Ising model on the stacked triangular lattice, with J₁, J₂, J₃, J₄, J₅ and h

The infinite stacked triangular lattice consists of the integer points (x, y, z), with metric R² = x² + xy + y² + 2z². Each site has a spin σ = ±1, and H = Σ J σᵢσⱼ − Σ h σᵢ, counting each pair once, with couplings labelled by symmetry class.

class | R² | example | pairs per site
1 | 1 | (0,0,0) to (1,0,0) | 3
2 | 2 | (0,0,0) to (0,0,1) | 1
3 | 3 | (0,0,0) to (1,0,1), Δz = ±1 | 6
4 | 4 | (0,0,0) to (2,0,0) | 3
5 | 5 | (0,0,0) to (1,1,1) | 6

Bound the ground-state energy per site, E₀, for (J₁, J₂, J₃, J₄, J₅, h) = (3, −1, −1, 1, 1, 9), (12, 5, 9, 4, 2, 1), (10, 4, 5, 4, −1, 1), (4, 1, 1, 2, 2, 1), (5, −3, 5, 4, 4, 154) and (3, −1, 1, 1, 1, 33).

With spatial averages M = ⟨σ⟩ and C = ⟨σᵢσⱼ⟩, the energy per site is E = 3J₁C₁ + J₂C₂ + 6J₃C₃ + 3J₄C₄ + 6J₅C₅ − hM. An inequality that holds in every state of a small cluster can be averaged over all the cluster's symmetry images. That makes it a linear constraint on these moments in any configuration, periodic or not. Below, a, b, c, … are the values on a cluster's sites, in order, and brackets give the classes of their pairs. Each step adds a constraint that the last optimum violates, and minimizes E again. The steps were picked from a wider search, with the final certificate known.

For (3, −1, −1, 1, 1, 9), E = −9M + 9C₁ − C₂ − 6C₃ + 3C₄ + 6C₅. Term by term, E ≥ −34 at the moments (M, C₁, C₂, C₃, C₄, C₅) = (1, −1, 1, 1, −1, −1).
On the pair a (0,0,0), b (1,1,1) [in class 5], L₁ = ⟨(1−a)(1−b)⟩ = 1 − 2M + C₅ ≥ 0. It was −2 at the last optimum; now linear programming gives E ≥ −25 at (0, −1, 1, 1, −1, −1).
On the triangle a (0,0,0), b (0,1,0), c (1,0,1) [ab in class 1; ac, bc in 3], ⟨(a+b−c)²⟩ = 3 + 2C₁ − 4C₃ ≥ 1, as the sum is odd, so L₂ = 1 + C₁ − 2C₃ ≥ 0. It was −2; now E ≥ −19 at (0, −1, 1, 0, −1, −1).
On (0,0,0), (1,0,0), (0,1,0) [all pairs in class 1], (a+b+c)² ≥ 1 gives L₃ = 1 + 3C₁ ≥ 0. It was −2; now E ≥ −15 at (0, −1/3, 1, 1/3, −1, −1).
On (0,0,0), (2,0,0), (0,2,0) [all pairs in class 4], (a+b+c)² ≥ 1 gives L₄ = 1 + 3C₄ ≥ 0. It was −2; now E ≥ −13 at (0, −1/3, 1, 1/3, −1/3, −1).
On (0,0,0), (1,0,0), (0,0,1) [ab in 1; ac in 2; bc in 3], (a+b−c)² ≥ 1 gives L₅ = 1 + C₁ − C₂ − C₃ ≥ 0. It was −2/3; now E ≥ −37/3 at (0, −1/3, 1/3, 1/3, −1/3, −1).
On the tetrahedron a (0,0,1), b (0,0,0), c (2,−1,1), d (1,1,0) [ab in 2; bc, cd, da in 5], one of a = b, b ≠ c, c ≠ d, d ≠ a must fail. Their failure rates obey (1 − C₂)/2 + 3(1 + C₅)/2 ≥ 1, or L₆ = 2 − C₂ + 3C₅ ≥ 0. It was −4/3; now E ≥ −35/3 at (2/9, −1/3, 1/3, 1/3, −1/3, −5/9).
On the tetrahedron a (0,0,0), b (1,0,0), c (0,1,0), d (0,0,1) [ab, ac, bc in 1; ad in 2; bd, cd in 3], ⟨(a+b+c−d−1)²⟩ = 5 − 4M + 6C₁ − 2C₂ − 4C₃ ≥ 1, so L₇ = 2 − 2M + 3C₁ − C₂ − 2C₃ ≥ 0. It was −4/9; now E ≥ −23/2 at (1/6, −1/3, 0, 1/3, −1/3, −2/3).
On a (0,0,0), b (1,0,0), c (0,1,0), d (0,0,1), e (1,0,1) [ab, ac, bc, de in 1; ad, be in 2; ae, bd, cd, ce in 3], ⟨(a+b+c−d−e)²⟩ = 5 + 8C₁ − 4C₂ − 8C₃ ≥ 1, so L₈ = 1 + 2C₁ − C₂ − 2C₃ ≥ 0. It was −1/3; now E ≥ −34/3 at (1/9, −1/3, −1/3, 1/3, −1/3, −7/9).
The certificate is E + 34/3 = (9/2)L₁ + (5/2)L₂ + (11/6)L₃ + L₄ + (1/2)L₆ + (1/2)L₈, in which no term is negative. From above, a search of periodic cells suggests σ = −1 only at (0,0,0), (2,0,0), (0,1,0), (1,2,0), (0,0,1), (1,0,1), (2,1,1), (0,2,1), with periods (0,0,2), (3,0,0), (0,3,0) (18-site cell). Per cell 36 of 54, 12 of 18, 36 of 108, 36 of 54 and 96 of 108 pairs are antiparallel, which matches the optimum, so E₀ = −34/3.
Relative to the ordering energy (a uniformly random configuration’s energy minus this one’s), 34/3, the gap went 200%, 121%, 68%, 32%, 15%, 8.8%, 2.9%, 1.5%, 0, and dropping one constraint reopens it to 59% (L₁), 15% (L₂), 32% (L₃), 18% (L₄), 2.9% (L₆) or 1.5% (L₈). For general couplings the multipliers are h/2 on L₁, (6J₂ − 18J₃ + 12J₅ − h)/6 on L₂, (18J₁ + 6J₂ + 18J₃ + 12J₅ − h)/18 on L₃, J₄ on L₄, (12J₅ − h)/6 on L₆ and (h − 6J₂ − 12J₅)/6 on L₈. Varying h alone, the proof holds for 6 ≤ h ≤ 12. Below 6 the structure is beaten by σ = −1 only where 2x − 2y + 3z ≡ 0, 1, 2 mod 6 (6-site cell), with moments (0, −1/3, −1, 1/3, −1/3, −1). Above 12 it is beaten by σ = −1 only where x − y − z ≡ 0 mod 3 (3-site cell), with moments (1/3, −1/3, −1/3, 1/3, −1/3, −1/3).

For (12, 5, 9, 4, 2, 1), E = −M + 36C₁ + 5C₂ + 54C₃ + 12C₄ + 12C₅. With L₁ to L₈, E ≥ −87 at (0, −1/3, −1, −1, −1/3, −1).
On the sites of L₂, (a+b+c)² ≥ 1 gives L₉ = 1 + C₁ + 2C₃ ≥ 0. It was −4/3; now E ≥ −51 at (0, −1/3, −1, −1/3, −1/3, −1).
On a (0,0,0), b (1,0,0), c (0,1,0), d (1,0,1), e (1,1,1) [ab, ac, bc, de in 1; bd in 2; ad, be, cd, ce in 3; ae in 5], ⟨(a+b+c+d+e)²⟩ = 5 + 8C₁ + 2C₂ + 8C₃ + 2C₅ ≥ 1, so L₁₀ = 2 + 4C₁ + C₂ + 4C₃ + C₅ ≥ 0. It was −8/3; now E ≥ −39 at (0, 1, −1, −1, −1/3, −1).
On (0,0,0), (2,0,0), (1,0,1) [ac, bc in 3; ab in 4], (a+b+c)² ≥ 1 gives L₁₁ = 1 + 2C₃ + C₄ ≥ 0. It was −4/3; now E ≥ −100/3 at (1/3, −1/3, 1, −1/3, −1/3, −1/3).
On a (0,0,0), b (2,0,0), c (0,2,0), d (1,0,1), e (0,1,1) [de in 1; ad, ae, bd, ce in 3; ab, ac, bc in 4; be, cd in 5], ⟨(a+b+c+d+e)²⟩ = 5 + 2C₁ + 8C₃ + 6C₄ + 4C₅ ≥ 1, so L₁₂ = 2 + C₁ + 4C₃ + 3C₄ + 2C₅ ≥ 0. It was −4/3; now E ≥ −29 at (2/3, −1/3, 1/3, −1/3, −1/3, 1/3).
On a (0,0,0), b (1,0,0), c (0,1,0), d (0,0,1), e (1,0,1), f (0,1,1) [ab, ac, bc, de, df, ef in 1; ad, be, cf in 2; ae, af, bd, bf, cd, ce in 3], ⟨(a+b+c+d+e+f−1)²⟩ = 7 − 12M + 12C₁ + 6C₂ + 12C₃ ≥ 1, so L₁₃ = 1 − 2M + 2C₁ + C₂ + 2C₃ ≥ 0. It was −4/3; now E ≥ −85/3 at (0, −1/3, 1/3, −1/3, −1/3, 1/3).
The certificate is E + 85/3 = (13/12)L₃ + (1/4)L₄ + 10L₉ + (9/2)L₁₀ + (15/4)L₁₂ + (1/2)L₁₃. Take σ = −1 only where 2x − 2y + 3z ≡ 0, 1, 4 mod 6 (6-site cell). Per cell 12 of 18, 2 of 6, 24 of 36, 12 of 18 and 12 of 36 pairs are antiparallel, which matches the optimum, so E₀ = −85/3.
Relative to the ordering energy, 85/3, the gap went 207%, 80%, 38%, 18%, 2.4%, 0, and dropping one constraint reopens it to 1.4% (L₃), 8.7% (L₉), 40% (L₁₀), 18% (L₁₂) or 2.4% (L₁₃). Dropping just L₄ costs nothing. The simpler choice of σ = −1 only where x − y ≡ 0, 1 mod 4 (4-site cell) has moments (0, −1/3, 1, −1/3, −1/3, 1/3), so the certificate's nonzero terms are L₁₀ = 2/3 and L₁₃ = 2/3, and it lies (9/2)·(2/3) + (1/2)·(2/3) = 10/3 above the lower bound.

For (10, 4, 5, 4, −1, 1), E = −M + 30C₁ + 4C₂ + 30C₃ + 12C₄ − 6C₅. With L₁ to L₁₃, E ≥ −31 at (−1/3, −1/3, −1/3, −1/3, −1/3, 1).
On the sites of L₆, one of a ≠ b, b = c, c = d, d = a must fail. Their failure rates obey (1 + C₂)/2 + 3(1 − C₅)/2 ≥ 1, or L₁₄ = 2 + C₂ − 3C₅ ≥ 0. It was −4/3; now E ≥ −167/6 at (−1/6, −1/3, 0, −1/3, −1/3, 2/3).
On the sites of L₈, ⟨(a+b+c+d+e)²⟩ = 5 + 8C₁ + 4C₂ + 8C₃ ≥ 1, so L₁₅ = 1 + 2C₁ + C₂ + 2C₃ ≥ 0. It was −1/3; now E ≥ −82/3 at (0, −1/3, 1/3, −1/3, −1/3, 7/9).
The certificate is E + 82/3 = (13/3)L₃ + 4L₄ + 13L₉ + (1/2)L₁₃ + 2L₁₄ + (3/2)L₁₅. Take σ = −1 only where x − y + 3z ≡ 0, 1, 4 mod 6 (6-site cell). Per cell 12 of 18, 2 of 6, 24 of 36, 12 of 18 and 4 of 36 pairs are antiparallel, which matches the optimum, so E₀ = −82/3.
Relative to the ordering energy, 82/3, the gap went 13%, 1.8%, 0, and dropping one constraint reopens it to 7.9% (L₃), 2.4% (L₉), 2.4% (L₁₃), 4.9% (L₁₄) or 1.8% (L₁₅). Dropping just L₄ costs nothing. As C₅ = 7/9 − (1/9)L₃ − (1/3)L₉ − (1/3)L₁₄ + (1/3)L₁₅, any configuration within ε of E₀ has 7/9 − (1/6)ε ≤ C₅ ≤ 7/9 + (2/9)ε.

For (4, 1, 1, 2, 2, 1), E = −M + 12C₁ + C₂ + 6C₃ + 6C₄ + 12C₅. With L₁ to L₁₅, E ≥ −17 at (0, −1/3, −1, 1/3, −1/3, −1).
The certificate is E + 17 = (3/2)L₂ + (5/2)L₃ + 2L₁₂ + (1/2)L₁₃ + (1/2)(1 + C₂) + 8(1 + C₅). Take σ = −1 only where 2x − 2y + 3z ≡ 0, 1, 2 mod 6 (6-site cell). Per cell 12 of 18, 6 of 6, 12 of 36, 12 of 18 and 36 of 36 pairs are antiparallel, which matches the optimum, so E₀ = −17.
For general couplings the multipliers are (4J₄ + h − 6J₃)/2 on L₂, (2J₁ + 2J₃ − 2J₄ − h)/2 on L₃, J₄ on L₁₂, h/2 on L₁₃, (2J₂ − h)/2 on (1 + C₂) and 6J₅ − 2J₄ on (1 + C₅). Varying h alone, the proof holds for 0 ≤ h ≤ 2.

For (5, −3, 5, 4, 4, 154), E = −154M + 15C₁ − 3C₂ + 30C₃ + 12C₄ + 24C₅. With L₁ to L₁₅, E ≥ −142 at (1, 1/3, 1, −1/3, −1/3, 1).
On (0,0,0), (1,0,1) [in class 3], L₁₆ = ⟨(1−a)(1−b)⟩ = 1 − 2M + C₃ ≥ 0. It was −4/3; now E ≥ −92 at (1, 1, 1, 1, −1/3, 1).
On (0,0,0), (2,0,0) [in class 4], L₁₇ = ⟨(1−a)(1−b)⟩ = 1 − 2M + C₄ ≥ 0. It was −4/3; now E ≥ −3820/47 at (19/47, −13/47, 35/47, −9/47, −9/47, −9/47).
On (0,0,0), (1,0,0) [in class 1], L₁₈ = ⟨(1−a)(1−b)⟩ = 1 − 2M + C₁ ≥ 0. It was −4/47; now E ≥ −404/5 at (2/5, −1/5, 1, −1/5, −1/5, −1/5).
On the parallelogram a (0,0,0), b (0,1,0), c (1,0,1), d (1,1,1) [ab, cd in 1; ac, bc, bd in 3; ad in 5], ⟨(a+b+c+d−1)²⟩ = 5 − 8M + 4C₁ + 6C₃ + 2C₅ ≥ 1, so L₁₉ = 2 − 4M + 2C₁ + 3C₃ + C₅ ≥ 0. It was −4/5; now E ≥ −80 at (1/2, 0, 1, 0, 0, 0).
On the sites of L₁₂, ⟨(a+b+c+d+e−2)²⟩ = 9 − 20M + 2C₁ + 8C₃ + 6C₄ + 4C₅ ≥ 1, so L₂₀ = 4 − 10M + C₁ + 4C₃ + 3C₄ + 2C₅ ≥ 0. It was −1; now E ≥ −396/5 at (3/5, 1/5, 1, 1/5, 1/5, 1/5).
On a (0,0,0), b (2,0,0), c (0,2,0), d (1,0,1), e (0,1,1), f (1,1,1) [de, df, ef in 1; ad, ae, bd, bf, ce, cf in 3; ab, ac, bc in 4; af, be, cd in 5], ⟨(a+b+c+d+e+f−3)²⟩ = 15 − 36M + 6C₁ + 12C₃ + 6C₄ + 6C₅ ≥ 1, so L₂₁ = 7 − 18M + 3C₁ + 6C₃ + 3C₄ + 3C₅ ≥ 0. It was −4/5; now E ≥ −236/3 at (2/3, 1/3, 1, 1/3, 1/3, 1/3).
On a (2,−1,0), b (0,0,0), c (1,0,0), d (2,0,0), e (0,1,0), f (1,−1,1), g (0,0,1), k (1,1,1), add these lines, whose means follow the arrows:
  −g − 3b − 4(a + c + d + e + f + k) → −28M
  ac + ad + bc + be + cd + ce + fg → 7C₁
  −2bg → −2C₂
  af + cf + ck + dk + ek → 5C₃
  ae + bd + fk → 3C₄
  2ag + ak + bk + df + ef → 6C₅
  de − ab → 0, in a further class 3′, with R² = 3
Over 2⁸ states the least sum is −13, so L₂₂ = 13 − 28M + 7C₁ − 2C₂ + 5C₃ + 3C₄ + 6C₅ ≥ 0. It was −2/3; now E ≥ −548/7 at (5/7, 3/7, 1, 3/7, 3/7, 3/7).
The certificate is E + 548/7 = (144/7)L₁ + (13/7)L₈ + (216/7)L₁₆ + (72/7)L₁₇ + (51/7)L₁₈ + (4/7)L₂₂. Take σ = −1 only where 2x − y ≡ 0 mod 7 (7-site cell). Per cell 6 of 21, 0 of 7, 12 of 42, 6 of 21 and 12 of 42 pairs are antiparallel, which matches the optimum, so E₀ = −548/7.
Relative to the ordering energy, 548/7, the gap went 81%, 18%, 3.8%, 3.2%, 2.2%, 1.2%, 0.49%, 0, and dropping one constraint reopens it to 30% (L₁), 23% (L₁₆), 18% (L₁₇), 2.8% (L₁₈) or 0.49% (L₂₂). Dropping just L₈ costs nothing. The simpler choice of σ = −1 only where 2x − 2y + 3z ≡ 0 mod 6 (6-site cell) has moments (2/3, 1/3, 1/3, 1/3, 1/3, 1/3), so the certificate's nonzero terms are L₈ = 2/3 and L₂₂ = 2/3, and it lies (13/7)·(2/3) + (4/7)·(2/3) = 34/21 above the lower bound.

For (3, −1, 1, 1, 1, 33), E = −33M + 9C₁ − C₂ + 6C₃ + 3C₄ + 6C₅. With L₁ to L₂₂, E ≥ −136/9 at (1/3, −1/3, 1/9, 1/9, 1/9, −1/3).
On a (0,0,0), b (1,0,0), c (2,0,0), d (0,1,0), e (1,−1,1), f (1,0,1), g (0,1,1), k (1,1,1), add:
  −2(d + g) − 4(a + b + c + e + f + k) → −28M
  ab + ad + bc + bd + ef + fg + fk + gk → 8C₁
  bf − dg → 0, in class 2
  ae + af + be + bk + cf + ck → 6C₃
  ac + ek → 2C₄
  ak + ce + cg + de → 4C₅
Over 2⁸ states the least sum is −12, so L₂₃ = 6 − 14M + 4C₁ + 3C₃ + C₄ + 2C₅ ≥ 0. It was −2/9; now E ≥ −89/6 at (1/2, 0, 1/3, 1/3, 0, 0).
On a (2,−1,0), b (0,0,0), c (1,0,0), d (2,0,0), e (0,1,0), f (1,−1,1), g (0,0,1), k (0,1,1), l (1,1,1), add:
  −2(b + e + g + k) − 4(a + c + d + f + l) → −28M
  ac + ad + bc + cd + ce + fg + gk + kl → 8C₁
  −(bg + ek) → −2C₂
  af + cf + cl + dl → 4C₃
  ae + bd + fl → 3C₄
  ag + al + bl + df + dk + ef → 6C₅
Over 2⁹ states the least sum is −13, so L₂₄ = 13 − 28M + 8C₁ − 2C₂ + 4C₃ + 3C₄ + 6C₅ ≥ 0. It was −1/3; now E ≥ −44/3 at (2/3, 1/3, 2/3, 1/3, 1/3, 1/3).
The certificate is E + 44/3 = (1/2)L₁ + (1/2)L₁₈ + (1/6)L₂₁ + L₂₃ + (1/2)L₂₄. Take σ = −1 only where x − y − z ≡ 0 mod 3 (3-site cell). Per cell 6 of 9, 2 of 3, 6 of 18, 6 of 9 and 12 of 18 pairs are antiparallel, and the moments are (1/3, −1/3, −1/3, 1/3, −1/3, −1/3), so E₀ = −44/3.
Relative to the ordering energy, 44/3, the gap went 3.0%, 1.1%, 0, and dropping one constraint reopens it to 4.2% (L₁), 0.23% (L₂₁), 2.3% (L₂₃) or 1.1% (L₂₄). Dropping just L₁₈ costs nothing. The simpler choice of σ = +1 everywhere has moments (1, 1, 1, 1, 1, 1), so the certificate's nonzero terms are L₂₁ = 4, L₂₃ = 2 and L₂₄ = 4, and it lies (1/6)·4 + 2 + (1/2)·4 = 14/3 above the lower bound.

The searches whose results were kept took 0.6 s, with candidate clusters and inequalities already listed.